Counting the bound states of the well 1/(r(1 + r⁴))

In the continuum in three dimensions, H = −∇² + V(r) (ħ = 1, mass ½), with V(r) = −60/(r(1 + r⁴)). For E = 0, −40 and −100, limit the number N(ℓ) of levels below E with angular momentum ℓ, and the total Σ(2ℓ + 1)N(ℓ).

Limits and their constants are rounded outwards to the digits shown (lower ones down, upper ones up), before being turned into whole counts. The tables' limits and the percentages come from the printed numbers.

In t = ln r, N(ℓ) counts the levels of −d²/dt² − q below −λ², where λ = ℓ + ½ and q = r²(E − V). At E = 0, q = 60r/(1 + r⁴), which peaks at r ≈ 0.76. As q ≤ 34.2 ≤ 6.5², only ℓ ≤ 5 can count (Hardy). Each nodal interval needs its own share of ∫q₊^p dt, where q₊ = max(q, 0) (Bargmann for p = 1, otherwise Glaser–Martin–Grosse–Thirring):
∫q₊ dt ≈ 66.643, times 1/2, gives N ≤ 33.33/λ
∫q₊² dt = 450π ≈ 1413.7, times 3/16, gives N ≤ 265.1/λ³
∫q₊⁴ dt = 1080000, times 945/8192, gives N ≤ 124600/λ⁷
∫√q₊ dt ≈ 19.512, times 2/π, gives N ≤ 12.43, as V is monotonic (Calogero–Cohn)
Solvable wells in t, with y ∝ r^b, give both limits. Morse's c + A(2y − y²) has ⌈(√A − √(λ² − c))/|b| − ½⌉ levels. Pöschl and Teller's c + Ay/(1 + y)² has ⌈(√(A + b²/4) − 2√(λ² − c))/b − ½⌉ levels. A negative count means none. Interval arithmetic proves:
(a) Aimed at ℓ = 4, y = (r/0.76)^(2/3) allows q ≥ −48.96 + 82(2y − y²), so N ≥ ⌈13.083 − 3√(λ² + 48.96)/2⌉.
(b) Aimed at ℓ = 0, y = r/0.82 allows q ≥ −0.08 + 26(2y − y²), so N ≥ ⌈4.599 − √(λ² + 0.08)⌉.
(c) Aimed at ℓ = 4, y = (r/0.72)³ allows q ≤ 12.21 + 92y/(1 + y)², so N ≤ ⌈2.737 − 2√(λ² − 12.21)/3⌉ for λ² > 12.21.
(d) Aimed at ℓ = 0, y = (r/0.52)^(3/2) allows q ≤ 0.19 + 156y/(1 + y)², so N ≤ ⌈7.842 − 4√(λ² − 0.19)/3⌉.
The table has the three integral limits that depend on λ, which are to be rounded down, and the lettered ones, which are to be rounded up. Then come the range that all the limits prove, Calogero and Cohn's included, and the true N from a validated node count.
ℓ | p=1 | p=2 | p=4 | (a) | (b) | (c) | (d) | proved | N
0 | 66.7 | 2130 | 16000000 | 2.56 | 4.02 | none | 7.52 | 5–8 | 6
1 | 22.3 | 78.6 | 7300 | 2.34 | 3.07 | none | 5.93 | 4–6 | 4
2 | 13.4 | 16.97 | 205 | 1.93 | 2.08 | none | 4.56 | 3–5 | 3
3 | 9.53 | 6.19 | 19.4 | 1.34 | 1.08 | 2.61 | 3.22 | 2–3 | 2
4 | 7.41 | 2.91 | 3.34 | 0.60 | 0.09 | 0.85 | 1.88 | 1 | 1
5 | 6.06 | 1.60 | 0.82 | −0.27 | −0.91 | −0.09 | 0.54 | 0 | 0
The total, 56, is bracketed by 5 + 12 + 15 + 14 + 9 = 55 and 8 + 18 + 25 + 21 + 9 = 81. For ℓ ≤ 5, Bargmann alone allows 389, and all the integrals 168. Numerically, as λ rises from ½, N drops at λ ≈ 0.5581, 1.3649, 2.2266, 3.1554, 4.1679 and 5.2834. These have Σλ ≈ 16.7563 and Σλ³ ≈ 265.057, which are 50% and 99.98% of their Lieb–Thirring limits, 33.33 and 265.1.

At E = −40, q = 60r/(1 + r⁴) − 40r², which peaks at r ≈ 0.52 and vanishes at 0.902. As q ≤ 18.27 ≤ 4.5², only ℓ ≤ 3 can count. The integrals are about 32.510, 383.66, 85624 and 12.357, so N ≤ 16.26/λ, 71.94/λ³, 9878/λ⁷ and 7.87.
(a) Aimed at ℓ = 2, y = (r/0.48)^(5/4) allows q ≥ −0.3 + 18(2y − y²), so N ≥ ⌈2.894 − 4√(λ² + 0.3)/5⌉.
(b) Aimed at ℓ = 0, y = r/0.41 allows q ≥ −0.08 + 13(2y − y²), so N ≥ ⌈3.105 − √(λ² + 0.08)⌉.
(c) Aimed at ℓ = 2, y = (r/0.44)^(5/2) allows q ≤ 4.55 + 60y/(1 + y)², so N ≤ ⌈2.639 − 4√(λ² − 4.55)/5⌉ for λ² > 4.55.
(d) Aimed at ℓ = 0, y = r/0.77 allows q ≤ 0.02 + 23(2y − y²), so N ≤ ⌈4.296 − √(λ² − 0.02)⌉.
ℓ | p=1 | p=2 | p=4 | (a) | (b) | (c) | (d) | proved | N
0 | 32.6 | 576 | 1270000 | 2.30 | 2.53 | none | 3.82 | 3–4 | 3
1 | 10.9 | 21.4 | 579 | 1.61 | 1.57 | none | 2.81 | 2–3 | 2
2 | 6.51 | 4.61 | 16.2 | 0.84 | 0.58 | 1.60 | 1.81 | 1–2 | 2
3 | 4.65 | 1.68 | 1.54 | 0.05 | −0.41 | 0.42 | 0.80 | 1 | 1
The total, 26, is bracketed by 3 + 6 + 5 + 7 = 21 and 4 + 9 + 10 + 7 = 30.

At E = −100, q = 60r/(1 + r⁴) − 100r², which peaks at r ≈ 0.29 and vanishes at 0.550. As q ≤ 8.87 ≤ 3.5², only ℓ ≤ 2 can count. The integrals are about 17.300, 101.74, 5466.4 and 9.1839, so N ≤ 8.650/λ, 19.08/λ³, 630.6/λ⁷ and 5.85.
(a) Aimed at ℓ = 0, y = r/0.23 allows q ≥ −0.12 + 7.4(2y − y²), so N ≥ ⌈2.220 − √(λ² + 0.12)⌉.
(b) Aimed at ℓ = 2, y = r/0.29 allows q ≤ 0.47 + 8.4(2y − y²), so N ≤ ⌈2.399 − √(λ² − 0.47)⌉ for λ² > 0.47.
(c) Aimed at ℓ = 0, y = r/0.31 allows q ≤ 9.3(2y − y²), so N ≤ ⌈2.550 − λ⌉.
ℓ | p=1 | p=2 | p=4 | (a) | (b) | (c) | proved | N
0 | 17.3 | 153 | 80800 | 1.61 | none | 2.05 | 2–3 | 2
1 | 5.77 | 5.66 | 36.91 | 0.68 | 1.07 | 1.05 | 1–2 | 1
2 | 3.46 | 1.23 | 1.04 | −0.31 | −0.005 | 0.05 | 0 | 0
The total, 5, is bracketed by 2 + 3 = 5 and 3 + 6 = 9.